H₆⁵⁺ as a triangle with its edges' midpoints, lowest π state: a lower bound from the local energy of a combination of Slater functions

An electron moves around these fixed nuclei, with positions (x, y, z) in bohr:
  1: charge 1 at (1.85, 0, 0)
  2: charge 1 at (−0.92, 1.6, 0)
  3: charge 1 at (−0.92, −1.6, 0)
  4: charge 1 at (0.46, 0.8, 0)
  5: charge 1 at (−0.92, 0, 0)
  6: charge 1 at (0.46, −0.8, 0)
E is the lowest level that is odd in z. In atomic units, without the constant repulsion between the nuclei, H = −∇²/2 + V, where V is the sum over the nuclei of −(charge)/(distance from the nucleus). The lowest such state is χ = z times a positive function, as it has no nodes beyond those that its symmetry forces. Since ∇²χ = 0, ∇²(χf) = χΔf, where Δf = ∇²f + 2∇χ·∇f/χ.
A variational calculation with many Gaussians gives E ≈ −2.1676 (computed). The task is to prove a lower bound without a basis set.

Terms that are alike share a coefficient, and are written as sums:
  Σ is over all the nuclei
  Σ_A is over nuclei 1, 2 and 3
  Σ_B is over nuclei 4, 5 and 6
  Σ_K is over the pairs (1, 4), (1, 6), (2, 4), (2, 5), (3, 5) and (3, 6), 1.6 apart
  Σ_L is over the pairs (4, 5), (4, 6) and (5, 6), 1.6 apart
  Σ_T is over the triples (1, 4, 6), (2, 4, 5) and (3, 5, 6)
Inside a sum, a, b and d are the electron's distances from the first, second and third nucleus. So |∇a| = 1 and Δa = 4/a, and c = ∇a·∇b is the cosine of the angle between the directions to the two nuclei. Also r² = x² + y² + z².

For a positive function P, which may have cusps but no kink across a surface, the local energy of φ = χP is
  W = Hφ/φ = V − ΔP/(2P).
For any state ψ of this symmetry, integration by parts gives ⟨ψ|H − W|ψ⟩ = ∫|∇ψ − ψ∇φ/φ|²/2 ≥ 0, so E ≥ inf W (Barta's inequality). If P is a linear combination of fixed functions, W ≥ a given bound is one linear constraint on the coefficients for each point, so the best bound comes from linear programs, and needs no integrals. Only a few constraints are active. Adding a multiple of f to P changes W at the rate ((V − W)f − Δf/2)/P. The sum of these rates, weighted by the active constraints' Lagrange multipliers, is the rate at which the best bound starts to change, so it gives the coefficient's sign. The exception is an f that outgrows P far away, as a negative coefficient would then make P negative. Limits are for ε → 0⁺. Where W diverges, the constraint is that its leading coefficient is not negative, and the rates are those of that coefficient. The rates use the printed coefficients. Multipliers and optimized values are only computed. The multipliers add up to 1, apart from those where W diverges, and negligible ones are left out. “Proved” means that P > 0 and W ≥ the bound were verified for all configurations by interval arithmetic on boxes, with 1/r as a coordinate far away, and with each pole bounded through its coefficient. Proved bounds are rounded down, and the gaps and their percentages come from the bounds and E as printed.

Far away, W tends to −k²/2 if P falls off as exp(−kr), so the bound can only approach E if k ≤ √(−2E) ≈ 2.08. Start with equal orbitals on all the nuclei, P = Σ(exp(−1.8a)). At a nucleus, W has a pole with coefficient 3.6/P minus the charge. For one nucleus of each kind:
  nucleus 1: P ≈ 1.125, coefficient 2.200
  nucleus 4: P ≈ 1.232, coefficient 1.922
No pole is negative, and E ≥ −2.91 is proved, which leaves a gap of 0.74 to the computed E. W is lowest at (0, 0, 0), 0.92 from nuclei 4, 5 and 6, which is constraint (1).

Each new term comes from a scan of simple ones, with exponents and constants sized from the variational calculation. Every candidate in turn is added, with all the coefficients roughly optimized, and is set aside if that fails or makes them very large. One of the rest is picked by how close its bound comes to the computed E, with a penalty for a long formula. The other candidates shown are sampled afterwards, favouring those that gain, but leaving out any that beat it or nearly tie. Pairs of the candidates shown are tried too, though some may be skipped. A pair is kept only if it looks clearly better than those tried that include the term picked and have no tiny coefficient. The search also tries dropping a term that it added earlier. These tries are reported only when they are adopted.

Round 1. About 80 candidates are tried for a term βf, including these:
  f = Σ_L(exp(−0.9a − 0.9b)), Δf = Σ_L((−3.6/a − 3.6/b + 1.62(1 + c)) exp(−0.9a − 0.9b)).
  f = Σ_K(exp(−0.9a − 0.9b)/(a + b)), Δf = Σ_K((−3.6/(a(a + b)) − 3.6/(b(a + b)) + 1.62(1 + c)/(a + b) − 4/(a(a + b)²) − 4/(b(a + b)²) + 3.6(1 + c)/(a + b)² + 4(1 + c)/(a + b)³) exp(−0.9a − 0.9b)).
  f = Σ_B(exp(−1.8a)/(5 + a)), Δf = Σ_B((−7.2/(a(5 + a)) + 3.24/(5 + a) − 4/(a(5 + a)²) + 3.6/(5 + a)² + 2/(5 + a)³) exp(−1.8a)).
  f = Σ_L(b exp(−1.8a) + a exp(−1.8b)), Δf = Σ_L((4/b − 7.2b/a + 3.24b − 3.6c) exp(−1.8a) + (4/a − 7.2a/b + 3.24a − 3.6c) exp(−1.8b)). It outgrows P far away, so β ≥ 0.
  f = Σ_K((a + b)² exp(−0.9a − 0.9b)), Δf = Σ_K((8(a + b)/a − 3.6(a + b)²/a + 8(a + b)/b − 3.6(a + b)²/b + 4(1 + c) − 7.2(1 + c)(a + b) + 1.62(1 + c)(a + b)²) exp(−0.9a − 0.9b)). It outgrows P far away, so β ≥ 0.
  f = Σ_A(a exp(−3a)), Δf = Σ_A((4/a − 18 + 9a) exp(−3a)).
  f = z² exp(−1.8√(5 + r²))/(5 + r²), Δf = (6/(5 + r²) − 16.2z²/((5 + r²)√(5 + r²)) − 18z²/(5 + r²)² + 3.24r²z²/(5 + r²)² + 9r²z²/((5 + r²)²√(5 + r²)) + 8r²z²/(5 + r²)³) exp(−1.8√(5 + r²)).
With all the coefficients optimized again:
  f | rate at (1) | best β | bound
  Σ_L(exp(−0.9a − 0.9b)) | 1.3 | 3.2 | −2.37
  Σ_K(exp(−0.9a − 0.9b)/(a + b)) | −0.12 | −0.32 | −2.86
  Σ_B(exp(−1.8a)/(5 + a)) | 0.049 | 29 | −2.71
  Σ_L(b exp(−1.8a) + a exp(−1.8b)) | −4.7 | no gain (meaning under about 1% of what is left to gain)
  Σ_K((a + b)² exp(−0.9a − 0.9b)) | −5.9 | no gain
  Σ_A(a exp(−3a)) | −0.070 | −1.9 | −2.76
  z² exp(−1.8√(5 + r²))/(5 + r²) | −0.016 | −5.9 | −2.82
Keep Σ_L(exp(−0.9a − 0.9b)), so that P = Σ(exp(−1.8a)) + β Σ_L(exp(−0.9a − 0.9b)).
With β = 3, E ≥ −2.38 is proved, which leaves a gap of 0.21.
At the optimum, the active constraint is:
  (1) (1.2, 0, 0.9), 1.1 from nucleus 1: multiplier 1

Round 2. About 80 candidates are tried for a term γf, including these:
  f = Σ_B(a exp(−6a)), Δf = Σ_B((4/a − 36 + 36a) exp(−6a)).
  f = Σ_L((a + b) exp(−0.9a − 0.9b)), Δf = Σ_L((4/a − 3.6(a + b)/a + 4/b − 3.6(a + b)/b − 3.6(1 + c) + 1.62(1 + c)(a + b)) exp(−0.9a − 0.9b)). It outgrows P far away, so γ ≥ 0.
  f = Σ_T(exp(−0.6a − 0.6b − 0.6d)).
  f = Σ_L((a − b)² exp(−0.9a − 0.9b)), Δf = Σ_L((8(a − b)/a − 3.6(a − b)²/a − 8(a − b)/b − 3.6(a − b)²/b + 4(1 − c) + 1.62(1 + c)(a − b)²) exp(−0.9a − 0.9b)).
  f = Σ_L((a − b) exp(−1.8a) + (b − a) exp(−1.8b)), Δf = Σ_L((4/a − 4/b − 10.8 + 7.2b/a + 3.24a − 3.24b + 3.6c) exp(−1.8a) + (−4/a + 4/b − 10.8 + 7.2a/b − 3.24a + 3.24b + 3.6c) exp(−1.8b)).
  f = Σ_K(exp(−1.44a − 0.36b)), Δf = Σ_K((−5.76/a − 1.44/b + 0.1296(17 + 8c)) exp(−1.44a − 0.36b)).
With all the coefficients optimized again:
  f | rate at (1) | best γ | bound
  Σ_B(a exp(−6a)) | −0.0057 | −5.9 | −2.347
  Σ_L((a + b) exp(−0.9a − 0.9b)) | −0.010 | no gain
  Σ_T(exp(−0.6a − 0.6b − 0.6d)) | 0.069 | 11 | −2.291
  Σ_L((a − b)² exp(−0.9a − 0.9b)) | −0.12 | −0.36 | −2.331
  Σ_L((a − b) exp(−1.8a) + (b − a) exp(−1.8b)) | 0.25 | 0.15 | −2.336
  Σ_K(exp(−1.44a − 0.36b)) | 0.20 | 3.0 | −2.304
Keep Σ_T(exp(−0.6a − 0.6b − 0.6d)), so that P = Σ(exp(−1.8a)) + β Σ_L(exp(−0.9a − 0.9b)) + γ Σ_T(exp(−0.6a − 0.6b − 0.6d)).
With γ = 10 and β = 14, E ≥ −2.294 is proved, which leaves a gap of 0.13.

Round 3. About 80 candidates are tried for a term δf, including these:
  f = Σ_L(exp(−0.9a − 1.8b) + exp(−1.8a − 0.9b)), Δf = Σ_L((−3.6/a − 7.2/b + 4.05 + 3.24c) exp(−0.9a − 1.8b) + (−7.2/a − 3.6/b + 4.05 + 3.24c) exp(−1.8a − 0.9b)).
  f = Σ_B(a² exp(−1.8a)), Δf = Σ_B((10 − 14.4a + 3.24a²) exp(−1.8a)). It outgrows P far away, so δ ≥ 0.
  f = exp(−1.8√(2 + r²)), Δf = (3.24r²/(2 + r²) + 1.8r²/((2 + r²)√(2 + r²)) − 9/√(2 + r²)) exp(−1.8√(2 + r²)).
  f = Σ_K(exp(−0.9a − 1.8b)), Δf = Σ_K((−3.6/a − 7.2/b + 4.05 + 3.24c) exp(−0.9a − 1.8b)).
  f = Σ_L(ab exp(−0.9a − 0.9b)), Δf = Σ_L((4a/b + 4b/a − 1.8a(3 + c) − 1.8b(3 + c) + 2c + 1.62ab(1 + c)) exp(−0.9a − 0.9b)). It outgrows P far away, so δ ≥ 0.
With all the coefficients optimized again:
  f | best δ | bound
  Σ_L(exp(−0.9a − 1.8b) + exp(−1.8a − 0.9b)) | −4.9 | −2.209
  Σ_B(a² exp(−1.8a)) | 0.68 | −2.280
  exp(−1.8√(2 + r²)) | 20 | −2.237
  Σ_K(exp(−0.9a − 1.8b)) | −3.9 | −2.274
  Σ_L(ab exp(−0.9a − 0.9b)) | 0.76 | −2.276
Keep Σ_L(exp(−0.9a − 1.8b) + exp(−1.8a − 0.9b)), so that P = Σ(exp(−1.8a)) + β Σ_L(exp(−0.9a − 0.9b)) + γ Σ_T(exp(−0.6a − 0.6b − 0.6d)) + δ Σ_L(exp(−0.9a − 1.8b) + exp(−1.8a − 0.9b)).
With δ = −4.9, γ = 6.2 and β = 11.8, E ≥ −2.21 is proved, which leaves a gap of 0.042.
At the optimum, the active constraints are:
  (1) (0, 0, 1.6), 1.8 from nuclei 4, 5 and 6: multiplier 0.61
  (2) (1.4, 0, 1), 1.1 from nucleus 1: multiplier 0.35
  (3) (0, 0, 0), 0.92 from nuclei 4, 5 and 6: multiplier 0.04
  (4) (ε − 0.92, 0, 0), on nucleus 5: the coefficient of 1/ε in W, multiplier 0.064

Round 4. So far k = 1.8. Try other values in P = Σ(exp(−ka)) + β Σ_L(exp(−0.5ka − 0.5kb)) + γ Σ_T(exp(−ka/3 − kb/3 − kd/3)) + δ Σ_L(exp(−ka − 0.5kb) + exp(−0.5ka − kb)), with k/3 rounded up to two digits, optimizing the coefficients for each:
  k = 1.4: set aside (meaning that the optimization failed, or made a coefficient far larger)
  k = 1.6: −2.304
  k = 1.8: −2.209
  k = 1.9: −2.260
  k = 2: set aside
So k stays at 1.8.

Round 5. About 80 candidates are tried for a term ηf, including these:
  f = z² exp(−3√(2 + r²)), Δf = (6 + 9r²z²/(2 + r²) + 3r²z²/((2 + r²)√(2 + r²)) − 27z²/√(2 + r²)) exp(−3√(2 + r²)).
  f = Σ_K(ab exp(−0.9a − 0.9b)), Δf = Σ_K((4a/b + 4b/a − 1.8a(3 + c) − 1.8b(3 + c) + 2c + 1.62ab(1 + c)) exp(−0.9a − 0.9b)). It outgrows P far away, so η ≥ 0.
  f = Σ_B(exp(−1.8a)/(2 + a)), Δf = Σ_B((−7.2/(a(2 + a)) + 3.24/(2 + a) − 4/(a(2 + a)²) + 3.6/(2 + a)² + 2/(2 + a)³) exp(−1.8a)).
  f = Σ_A(a³ exp(−1.8a)), Δf = Σ_A((18a − 18a² + 3.24a³) exp(−1.8a)). It outgrows P far away, so η ≥ 0.
With all the coefficients optimized again:
  f | rates at (1), (2), (3), (4) | weighted sum | best η | bound
  z² exp(−3√(2 + r²)) | 0.0040, −0.00067, −0.0062, 0 | 0.0020 | 7.1 | −2.200
  Σ_K(ab exp(−0.9a − 0.9b)) | 0.020, −0.086, −0.24, −0.30 | −0.047 | no gain
  Σ_B(exp(−1.8a)/(2 + a)) | −0.0094, −0.012, −0.011, 0.27 | 0.0069 | 0.45 | −2.208
  Σ_A(a³ exp(−1.8a)) | −0.028, −0.26, −0.20, −0.093 | −0.12 | no gain
Keep z² exp(−3√(2 + r²)), so that P = Σ(exp(−1.8a)) + β Σ_L(exp(−0.9a − 0.9b)) + γ Σ_T(exp(−0.6a − 0.6b − 0.6d)) + δ Σ_L(exp(−0.9a − 1.8b) + exp(−1.8a − 0.9b)) + ηz² exp(−3√(2 + r²)).
With η = 7, δ = −5.7, γ = 10 and β = 14.7, E ≥ −2.201 is proved, which leaves a gap of 0.033.

In all, P = Σ(exp(−1.8a)) + 14.7 Σ_L(exp(−0.9a − 0.9b)) + 10 Σ_T(exp(−0.6a − 0.6b − 0.6d)) − 5.7 Σ_L(exp(−0.9a − 1.8b) + exp(−1.8a − 0.9b)) + 7z² exp(−3√(2 + r²))
gives E ≥ −2.201. The gap is 1.5% of the binding energy, −E.